A donor with 25 nuclei, in a field

An electron spin 1/2 has H = 6 Sᶻ + Σ A S·I (model values, MHz) with 1 × ³¹P (I = 1/2, A = 2) and 24 × ²⁹Si (I = 1/2, A = 1). Bound the lowest energy E at M = Sᶻ + Σ Iᶻ = −8, 0 and 9.

Bounds are rounded outwards (lower ones down, upper ones up), and the pieces' minima and the coefficients in Hψ/ψ are rounded down. Gains and percentages come from the printed bounds.

A star of bonds has no sign problem, so by Perron–Frobenius each group's total spin K is maximal in the lowest state, K = (1/2, 12). Give each a piece A S·K + βSᶻ − μm, with m = Sᶻ + Kᶻ. These sum to H − μM if Σβ = 6 + μ, and then E ≥ μM + the sum of their minima. Their lower Breit–Rabi levels are −A/4 − μm − ½√(A²(K+½)² + 2Aβm + β²), or AK/2 ± β/2 − μm in the stretched states m = ±(K+½). With μ = 0, β = (5, 1) gives E ≥ −3.193 − 6.963 = −10.156 at every M.

Barta's bound is E ≥ min Hψ/ψ for any ψ > 0, with the off-diagonal elements made negative. View a group as 2K qubits with n up, and take ψ = Π zⁿ. To the diagonal energy, flip-flops add −Σ|A|z(2K − n)/2 with the electron up, and −Σ|A|n/(2z) with it down.

M = −8. The basis state Sᶻ = 1/2, Kᶻ = (−1/2, −8) gives E ≤ (6 − 2×1/2 − 1×8)/2 = −1.5. With μ = −0.3 the minima are:
  A = 2, β = −0.3, at m = 0: −0.5 − ½√(2² + 0.3²) ≥ −1.512
  A = 1, β = 6, at m = −15/2: −0.25 − 2.25 − ½√(12.5² − 90 + 6²) ≥ −7.556
So E ≥ −1.512 − 7.556 + 2.4 = −6.668. With z = (0.834, 0.373), Hψ/ψ is at least:
  electron up, Σn = 4: −8.81 + 1.834n₁ + 0.686n₂, least at (0, 4): −6.066
  electron down, Σn = 5: 3.5 − 2.2n₁ − 1.841n₂, least at (1, 4): −6.064
So E ≥ −6.066 by Barta. Diagonalizing 4 states certifies [−5.7503, −5.7502], with ⟨Kᶻ⟩ ≈ (−0.23, −7.87).

M = 0. The basis state Sᶻ = −1/2, Kᶻ = (1/2, 0) gives E ≤ −(6 + 2×1/2)/2 = −3.5. With μ = −0.2 the minima are:
  A = 2, β = 0.8, at m = 0: −0.5 − ½√(2² + 0.8²) ≥ −1.578
  A = 1, β = 5, at m = −5/2: −0.25 − 0.5 − ½√(12.5² − 25 + 5²) ≥ −7.000
So E ≥ −1.578 − 7.000 = −8.578. With z = (1.516, 1.516), Hψ/ψ is at least:
  electron up, Σn = 12: −23.208 + 2.516n₁ + 1.258n₂, least at (0, 12): −8.112
  electron down, Σn = 13: 3.5 − 1.66n₁ − 0.83n₂, least at (1, 12): −8.12
So E ≥ −8.12 by Barta. Diagonalizing 4 states certifies [−7.6862, −7.6861], with ⟨Kᶻ⟩ ≈ (0.13, 0.08).

M = 9. The basis state Sᶻ = −1/2, Kᶻ = (1/2, 9) gives E ≤ −(6 + 2×1/2 + 1×9)/2 = −8. With μ = −0.1 the minima are:
  A = 2, β = 3, at m = 0: −0.5 − ½√(2² + 3²) ≥ −2.303
  A = 1, β = 2.9, at m = 15/2: −0.25 + 0.75 − ½√(12.5² + 43.5 + 2.9²) ≥ −6.714
So E ≥ −2.303 − 6.714 − 0.9 = −9.917. With z = (3.75, 8.5), Hψ/ψ is at least:
  electron up, Σn = 21: −109.25 + 4.75n₁ + 4.75n₂, least at (1, 20): −9.5
  electron down, Σn = 22: 3.5 − 1.267n₁ − 0.559n₂, least at (1, 21): −9.506
So E ≥ −9.506 by Barta. Diagonalizing 4 states certifies [−9.37625, −9.37624], with ⟨Kᶻ⟩ ≈ (0.42, 9.01).

Each bound's distance from the upper end of E's enclosure, relative to that end's gain below the basis state. The last two bounds optimize a log ψ that is quadratic in the n's:
M | gain | pieces | Barta | quadratic, lower | quadratic, upper
−8 | 4.2502 | 22% | 7.4% | −5.7503 (<0.01%) | −5.7502 (<0.01%)
0 | 4.1861 | 21% | 10% | −7.6862 (<0.01%) | −7.6861 (<0.01%)
9 | 1.37624 | 39% | 9.4% | −9.37625 (<0.01%) | −9.37624 (<0.01%)